3-state Potts model on the close-packed bilayer, with J₁, J₁′, J₂ and J₃′

The infinite close-packed bilayer consists of the integer points (x, y, z) with z = 0 or 1 and x − y ≡ z mod 3, with metric R² = x² + xy + y² + 2z². Each site has one of 3 colours s, and H = Σ J δ(sᵢ, sⱼ), counting each pair once, with couplings labelled by symmetry class.

class | R² | example | pairs per site
1 | 3 | (0,0,0) to (1,1,0), Δz = 0 | 3
1′ | 3 | (0,0,0) to (1,0,1), Δz = ±1 | 3/2
2 | 6 | (0,0,0) to (0,2,1) | 3/2
3′ | 9 | (0,0,0) to (2,1,1), Δz = ±1 | 3

Bound the ground-state energy per site, E₀, for (J₁, J₁′, J₂, J₃′) = (4, 1, 2, −2), (2, 1, −1, 1), (8, −7, 2, −7) and (3, −3, 1, 1).

With spatial averages P = ⟨δ(sᵢ, sⱼ)⟩, the energy per site is E = 3J₁P₁ + (3/2)J₁′P₁′ + (3/2)J₂P₂ + 3J₃′P₃′. An inequality that holds in every state of a small cluster can be averaged over all the cluster's symmetry images. That makes it a linear constraint on these moments in any configuration, periodic or not. Below, a, b, c, … are the values on a cluster's sites, in order, and brackets give the classes of their pairs. Each step adds a constraint that the last optimum violates, and minimizes E again. The steps were picked from a wider search, with the final certificate known.

For (4, 1, 2, −2), E = 12P₁ + (3/2)P₁′ + 3P₂ − 6P₃′. Term by term, E ≥ −6 at the moments (P₁, P₁′, P₂, P₃′) = (0, 0, 0, 1).
On the triangle a (0,0,0), b (−1,2,0), c (2,1,1) [ab in class 1; ac, bc in 3′], weights 1, 1, −1 give ⟨Σ N²⟩ = 3 + 2P₁ − 4P₃′ ≥ 1, or L₁ = 1 + P₁ − 2P₃′ ≥ 0. Here N is the total weight of the sites of one colour, and 3 integers with a given sum have the least Σ N² when as equal as possible. It was −1 at the last optimum; now linear programming gives E ≥ −3 at (0, 0, 0, 1/2).
On the square a (0,0,0), b (1,1,0), c (−1,1,1), d (0,2,1) [ab, cd in 1; ac, bd in 1′; ad, bc in 2], unit weights give ⟨Σ N²⟩ = 4 + 4P₁ + 4P₁′ + 4P₂ ≥ 4+1+1, or L₂ = −1 + 2P₁ + 2P₁′ + 2P₂ ≥ 0. It was −1; now E ≥ −9/4 at (0, 1/2, 0, 1/2).
On the tetrahedron a (0,0,0), b (1,1,0), c (−1,2,0), d (0,−1,1) [ab, ac, bc in 1; ad in 1′; bd, cd in 3′], weights 1, 1, 1, −1 give ⟨Σ N²⟩ = 4 + 6P₁ − 2P₁′ − 4P₃′ ≥ 1+1, or L₃ = 1 + 3P₁ − P₁′ − 2P₃′ ≥ 0. It was −1/2; now E ≥ −3/2 at (0, 0, 1/2, 1/2).
On the tetrahedron a (0,0,0), b (1,1,0), c (−1,2,0), d (1,0,1) [ab, ac, bc in 1; ad, bd in 1′; cd in 2], unit weights give ⟨Σ N²⟩ = 4 + 6P₁ + 4P₁′ + 2P₂ ≥ 4+1+1, or L₄ = −1 + 3P₁ + 2P₁′ + P₂ ≥ 0. It was −1/2; now E ≥ −9/8 at (1/8, 1/4, 1/8, 9/16).
On a (0,0,0), b (1,1,0), c (−1,2,0), d (1,0,1), e (0,2,1) [ab, ac, bc, de in 1; ad, bd, be, ce in 1′; ae, cd in 2], unit weights give ⟨Σ N²⟩ = 5 + 8P₁ + 8P₁′ + 4P₂ ≥ 4+4+1, or L₅ = −1 + 2P₁ + 2P₁′ + P₂ ≥ 0. It was −1/8; now E ≥ −1 at (1/6, 1/3, 0, 7/12).
The certificate is E + 1 = (1/2)L₁ + (5/2)L₃ + 2L₅ + P₂, in which no term is negative. From above, a search of periodic cells suggests colour 1 at (0,−3,0), (0,0,0), (2,2,0), (3,3,0), (1,0,1), (2,1,1), (−3,2,1), (4,3,1); colour 2 at (−1,−1,0), (3,0,0), (1,1,0), (5,2,0), (0,−1,1), (4,0,1), (5,1,1), (0,2,1); otherwise colour 3, with periods (−2,4,0), (9,0,0) (24-site cell). Per cell 12 of 72, 12 of 36, 0 of 36 and 42 of 72 pairs are alike, which matches the optimum, so E₀ = −1.
Relative to the ordering energy (a uniformly random configuration’s energy minus this one’s), 7/2 + 1 = 9/2, the gap went 111%, 44%, 28%, 11%, 2.8%, 0, and dropping one constraint reopens it to 6.9% (L₁), 28% (L₃) or 2.8% (L₅). For general couplings the multipliers are (J₁′ − 2J₁ − 4J₃′)/2 on L₁, (2J₁ − J₁′ + J₃′)/2 on L₃, (2J₁ + 2J₁′ + J₃′)/4 on L₅ and (6J₂ − 2J₁ − 2J₁′ − J₃′)/4 on P₂. Varying J₃′ alone, the proof holds for −7 ≤ J₃′ ≤ −7/4.

For (2, 1, −1, 1), E = 6P₁ + (3/2)P₁′ − (3/2)P₂ + 3P₃′. With L₁ to L₅, E ≥ −3/2 at (0, 0, 1, 0).
On the sites of L₃, unit weights give ⟨Σ N²⟩ = 4 + 6P₁ + 2P₁′ + 4P₃′ ≥ 4+1+1, or L₆ = −1 + 3P₁ + P₁′ + 2P₃′ ≥ 0. It was −1; now E ≥ 0 at (0, 0, 1, 1/2).
On (0,0,0), (2,1,1), (0,2,1) [bc in 1; ac in 2; ab in 3′], weights −1, 1, 1 give ⟨Σ N²⟩ = 3 + 2P₁ − 2P₂ − 2P₃′ ≥ 1, or L₇ = 1 + P₁ − P₂ − P₃′ ≥ 0. It was −1/2, but (0, 1, 1, 0) still reaches 0.
On (0,0,0), (1,1,0), (0,2,1) [ab in 1; bc in 1′; ac in 2], weights 1, 1, −1 give ⟨Σ N²⟩ = 3 + 2P₁ − 2P₁′ − 2P₂ ≥ 1, or L₈ = 1 + P₁ − P₁′ − P₂ ≥ 0. It was −1; now E ≥ 1/4 at (1/6, 1/6, 1, 1/6).
The certificate is E − 1/4 = (7/4)L₆ + (1/2)L₇ + (1/4)L₈ + (3/4)(1 − P₂). Take colour 1 at (0,0,0), (0,2,1); colour 2 at (1,1,0), (1,3,1); otherwise colour 3, with periods (2,2,0), (−2,4,0) (8-site cell). Per cell 4 of 24, 2 of 12, 12 of 12 and 4 of 24 pairs are alike, which matches the optimum, so E₀ = 1/4.
Relative to the ordering energy, 3 − 1/4 = 11/4, the gap went 64%, 9.1%, 9.1%, 0, and dropping one constraint reopens it to 64% (L₆), 9.1% (L₇) or 9.1% (L₈). The simpler choice of colour 1 where x + y ≡ 0 mod 3; colour 2 for 2; otherwise colour 3 (6-site cell) has moments (0, 1/3, 1/3, 1/3), so the certificate's nonzero terms are L₇ = 1/3, L₈ = 1/3 and 1 − P₂ = 2/3, and it lies (1/2)·(1/3) + (1/4)·(1/3) + (3/4)·(2/3) = 3/4 above the lower bound.

For (8, −7, 2, −7), E = 24P₁ − (21/2)P₁′ + 3P₂ − 21P₃′. With L₁ to L₈, E ≥ −57/4 at (1/2, 1, 0, 3/4).
On (0,0,0), (1,1,0), (1,0,1) [ab in 1; ac, bc in 1′], weights 1, 1, −1 give ⟨Σ N²⟩ = 3 + 2P₁ − 4P₁′ ≥ 1, or L₉ = 1 + P₁ − 2P₁′ ≥ 0. It was −1/2; now E ≥ −13 at (1/3, 2/3, 0, 2/3).
The certificate is E + 13 = 5L₁ + (11/2)L₃ + (5/2)L₉ + 3P₂. Take colour 1 where x + y + z ≡ 0 mod 2; otherwise colour 2 (4-site cell). Per cell 4 of 12, 4 of 6, 0 of 6 and 8 of 12 pairs are alike, which matches the optimum, so E₀ = −13.
Relative to the ordering energy, −3/2 + 13 = 23/2, the gap went 11%, 0, and dropping one constraint reopens it to 17% (L₁), 24% (L₃) or 11% (L₉). For general couplings the multipliers are (−4J₁ − J₁′ − 5J₃′)/2 on L₁, (4J₁ + J₁′ + 2J₃′)/2 on L₃, (−2J₁ − 2J₁′ − J₃′)/2 on L₉ and 3J₂/2 on P₂. Varying J₂ alone, the proof holds for J₂ ≥ 0.

For (3, −3, 1, 1), E = 9P₁ − (9/2)P₁′ + (3/2)P₂ + 3P₃′. With L₁ to L₉, E ≥ −3/2 at (0, 1/2, 0, 1/4).
On the rectangle a (2,−1,0), b (0,0,0), c (2,1,1), d (0,2,1) [ab, cd in 1; ac, bd in 2; ad, bc in 3′], unit weights give ⟨Σ N²⟩ = 4 + 4P₁ + 4P₂ + 4P₃′ ≥ 4+1+1, or L₁₀ = −1 + 2P₁ + 2P₂ + 2P₃′ ≥ 0. It was −1/2; now E ≥ −9/8 at (0, 1/2, 1/4, 1/4).
On the regular tetrahedron a (2,−1,0), b (0,0,0), c (1,1,0), d (1,0,1) [ab, ac, bc in 1; ad, bd, cd in 1′], weights 1, 1, 1, −1 give ⟨Σ N²⟩ = 4 + 6P₁ − 6P₁′ ≥ 1+1, or L₁₁ = 1 + 3P₁ − 3P₁′ ≥ 0. It was −1/2; now E ≥ −1/4 at (1/30, 11/30, 1/5, 4/15).
On a (2,−1,0), b (0,0,0), c (1,1,0), d (−1,2,0), e (0,3,0), f (1,0,1), g (−1,1,1), k (2,1,1), l (0,2,1), with [ab] for δ(a, b), add these lines, whose means follow the arrows:
  2([ab] + [ac] + [bc] + [cd] + [ce] + [de] + [fk] + [kl]) + [bd] + [fg] + [fl] + [gl] → 20P₁
  2[ck] − ([bf] + [bg] + [dg] + [dl]) → −2P₁′
  2([ak] + [ek]) + [bl] + [df] → 6P₂
  2([al] + [bk] + [dk] + [ef]) → 8P₃′
Over 3⁹ states the least sum is 4, so L₁₂ = −2 + 10P₁ − P₁′ + 3P₂ + 4P₃′ ≥ 0. It was −11/30, but (1/8, 11/24, 7/24, 1/12) still reaches −1/4.
On a cluster of 12 sites, optimized weights (not listed), checked on all 3¹² states, give L₁₃ = −30 + 116P₁ + 3P₁′ + 18P₂ + 72P₃′ ≥ 0. It was −23/8; now E ≥ −77/446 at (25/223, 298/669, 152/669, 215/1338).
The certificate is E + 77/446 = (195/446)L₁₀ + (337/223)L₁₁ + (21/446)L₁₂ + (6/223)L₁₃. Take colour 1 at (0,−9,0), (0,−6,0), (3,−6,0), (0,0,0), (4,1,0), (−9,3,0), (−6,3,0), (0,3,0), (1,4,0), (1,7,0), (0,−10,1), (0,−1,1), (1,0,1), (4,0,1), (8,1,1), (−9,2,1), (−5,3,1), (−2,3,1), (1,3,1), (0,11,1); colour 2 at (2,−1,0), (−9,0,0), (3,0,0), (6,0,0), (9,0,0), (−5,1,0), (−1,2,0), (3,3,0), (0,9,0), (0,12,0), (2,−5,1), (3,−1,1), (−5,0,1), (7,0,1), (10,0,1), (−1,1,1), (3,2,1), (0,5,1), (0,8,1), (1,12,1); otherwise colour 3, with periods (4,4,0), (12,−12,0) (64-site cell). Per cell 20 of 192, 42 of 96, 24 of 96 and 36 of 192 pairs are alike, and the moments are (5/48, 7/16, 1/4, 3/16), so −77/446 ≤ E₀ ≤ −3/32. The gap, (195/446)·(1/12) + (21/446)·(5/48) + (6/223)·(67/48) = 563/7136, comes from L₁₀ = 1/12, L₁₂ = 5/48 and L₁₃ = 67/48. The search did not close it.
Relative to the ordering energy, 3 + 3/32 = 99/32, the gap went 45%, 33%, 5.1%, 5.1%, 2.6%, and dropping one constraint widens it to 7.7% (L₁₀), 20% (L₁₁), 3.0% (L₁₂) or 5.1% (L₁₃). The simpler choice of colour 1 at (0,0,0), (3,0,0), (2,2,0), (5,2,0), (4,4,0), (−1,5,0), (−3,−1,1), (0,−1,1), (−1,1,1), (2,1,1), (1,3,1), (4,3,1); colour 2 at (1,−2,0), (4,−2,0), (−2,1,0), (1,1,0), (4,1,0), (−2,4,0), (1,4,0), (1,0,1), (4,0,1), (5,1,1), (−1,4,1), (2,4,1), (5,4,1); otherwise colour 3, with periods (8,−1,0), (1,7,0) (38-site cell) has moments (7/57, 26/57, 13/57, 10/57), so the certificate's nonzero terms are L₁₀ = 1/19, L₁₂ = 3/19 and L₁₃ = 134/57, and it lies (195/446)·(1/19) + (21/446)·(3/19) + (6/223)·(134/57) = 397/4237 above the lower bound.

The searches whose results were kept took 4 s.